Contact forces on a line: energy bounds for AAABC with masses 2 : 4 : 1

Particles on a continuous line, at zero total momentum, have H = Σpᵢ²/2mᵢ − Σgᵢⱼ δ(xᵢ − xⱼ), with ħ = 1, masses m_A = 2, m_B = 4 and m_C = 1, and couplings g_AA = 2, g_AB = 3, g_AC = 3 and g_BC = 1. Like particles are bosons. Bound the bottom E of the spectrum of AAABC, and test its stability.

Bounds given as decimals are rounded outwards (lower ones down, upper ones up), and decimal values of ε down. Percentages come from the printed numbers.

Pairs. If the kinetic energy is shared out as Σaᵢⱼpᵢⱼ², with pᵢⱼ conjugate to xᵢ − xⱼ, each attractive pair contributes at least −g²/4a. With μ the reduced mass, the naive a = 1/(8μ) drops the pairs' overall motion, and Hall and Post's a = (mᵢ + mⱼ)/(2μΣm) does not. Their optimized version also mixes spectators' momenta into each pᵢⱼ (particles are numbered alphabetically). Percentages are gaps to the best upper bound, relative to its size.
The attractive pairs AA, AB, AC and BC get a = (1/8, 3/32, 3/16, 5/32) and E ≥ 3 × (−8) + 3 × (−24) + 3 × (−12) − 8/5 = −668/5 (115%), or a = (2/11, 9/44, 9/44, 25/88) and E ≥ 3 × (−11/2) + 3 × (−11) + 3 × (−11) − 22/25 = −4169/50 (34%). With p₁₂ = (p₁ − p₂)/2, p₁₄ = (p₁ − p₄)/2 − (3/19)(p₂ + p₃) − (3/38)p₅, p₁₅ = (p₁ − p₅)/2 + (11/72)(p₂ + p₃) + (7/36)p₄ and p₄₅ = (p₄ − p₅)/2 + (17/66)(p₁ + p₂ + p₃), the shares can be a = (0.16515, 0.20969, 0.29340, 0.088987), rounded down, and E ≥ −76.18 (23%).

Orderings. Cut space into the orderings of the particles, and split each contact's g into shares y and y′ for the two orderings that meet there. In one ordering, give the particles numbers u that step up by y from left to right. Completing the squares |∂ᵢΨ + 2mᵢuᵢΨ|², with Σmu shifted to 0, absorbs those shares and leaves the energy ε = −2[Σmu² − (Σmu)²/Σm], so E ≥ min ε. One choice is y = g/2. Another is Barta's, 2mᵢuᵢ = −∂ᵢ ln ψ for ψ = exp(−Σκᵢⱼ|xᵢ − xⱼ|) with κ = μg, and then ε is ψ's local energy. Mirror images are counted together.
Here κ = 2 (AA), 4 (AB), 2 (AC) and 4/5 (BC).
ordering | ε for y = g/2 | 2mu from ψ | its ε
AAABC | −498/11 | −10, −6, −2, 56/5, 34/5 | −369/5
AAACB | −597/11 | −10, −6, −2, 26/5, 64/5 | −69
AABAC | −663/11 | −10, −6, 16/5, 6, 34/5 | −337/5
AABCA | −531/11 | −10, −6, 16/5, 14/5, 10 | −321/5
AACAB | −1167/11 | −10, −6, 6/5, 2, 64/5 | −281/5
AACBA | −564/11 | −10, −6, 6/5, 24/5, 10 | −313/5
ABAAC | −663/11 | −10, −24/5, 2, 6, 34/5 | −61
ABACA | −999/11 | −10, −24/5, 2, 14/5, 10 | −289/5
ACAAB | −999/11 | −10, −14/5, −2, 2, 64/5 | −257/5
BAAAC | −663/11 | −64/5, −2, 2, 6, 34/5 | −273/5
Halving is limited by AACAB, where u = (0, 1, 5/2, 4, 11/2) and E ≥ −2[645/4 − (69/2)²/11] = −1167/11 (71%). Barta's choice is limited by AAABC, and gives E ≥ −369/5 (19%).

Best shares. Maximizing min ε, with y + y′ ≥ g at each contact, is a convex problem, whose solution is rounded here. The last column compares its multipliers with the orderings' probabilities in the best one-term trial state, each rounded so that they add up to 1.
ordering | y | ε | probability
AAABC | 1, 1, 1.708, 1.608 | −62.21 | 0.121 / 0.110
AAACB | 1, 1, 2.622, −0.608 | −62.23 | 0.056 / 0.056
AABAC | 1, 1.68, 1.292, 1.652 | −62.18 | 0.157 / 0.144
AABCA | 1, 1.789, 0.861, 1.348 | −62.19 | 0.099 / 0.095
AACAB | 1, 1.769, 0.378, 1.173 | −62.19 | 0.059 / 0.063
AACBA | 1, 2.004, 0.139, 1.827 | −62.22 | 0.084 / 0.082
ABAAC | 1.668, 1.32, 1, 1.834 | −62.22 | 0.153 / 0.153
ABACA | 1.757, 1.211, 0.996, 1.166 | −62.23 | 0.098 / 0.101
ACAAB | 1.003, 1.231, 1, 1.243 | −62.19 | 0.069 / 0.078
BAAAC | 1.332, 1, 1, 1.997 | −62.19 | 0.104 / 0.118
So E ≥ −62.23, and with six decimals in y, E ≥ −62.20 (0.23%, 0.09 s).

Upper bounds. The state exp(−Σ c × gap between neighbours) is continuous if each rate c depends only on the two groups that the gap separates, and an ordering then has weight Π1/c, as does its mirror image.
Barta's ψ has c = 10 (A|AABC), 64/5 (B|AAAC), 34/5 (C|AAAB), 16 (AA|ABC), 74/5 (AB|AAC), 64/5 (AC|AAB) and 18 (BC|AAA), and the weighted mean of its ε gives E ≤ −61.87. Rates (10, 13, 6.6, 16, 15, 13, 17) give −61.94, and a sum of six such terms gives −62.06 (2.1 s).

Result. The same method bounds the fragments, whose energies are the break-up thresholds. For the whole cluster, −62.20 ≤ E ≤ −62.06. The thresholds obey E(AAAB) ≥ −38.00, E(AABC) ≥ −31.29, E(AAAC) ≥ −25.25 and E(AAB) + E(AC) ≥ −21.00, and the rest are no lower than the last, so AAABC is stable by at least 24.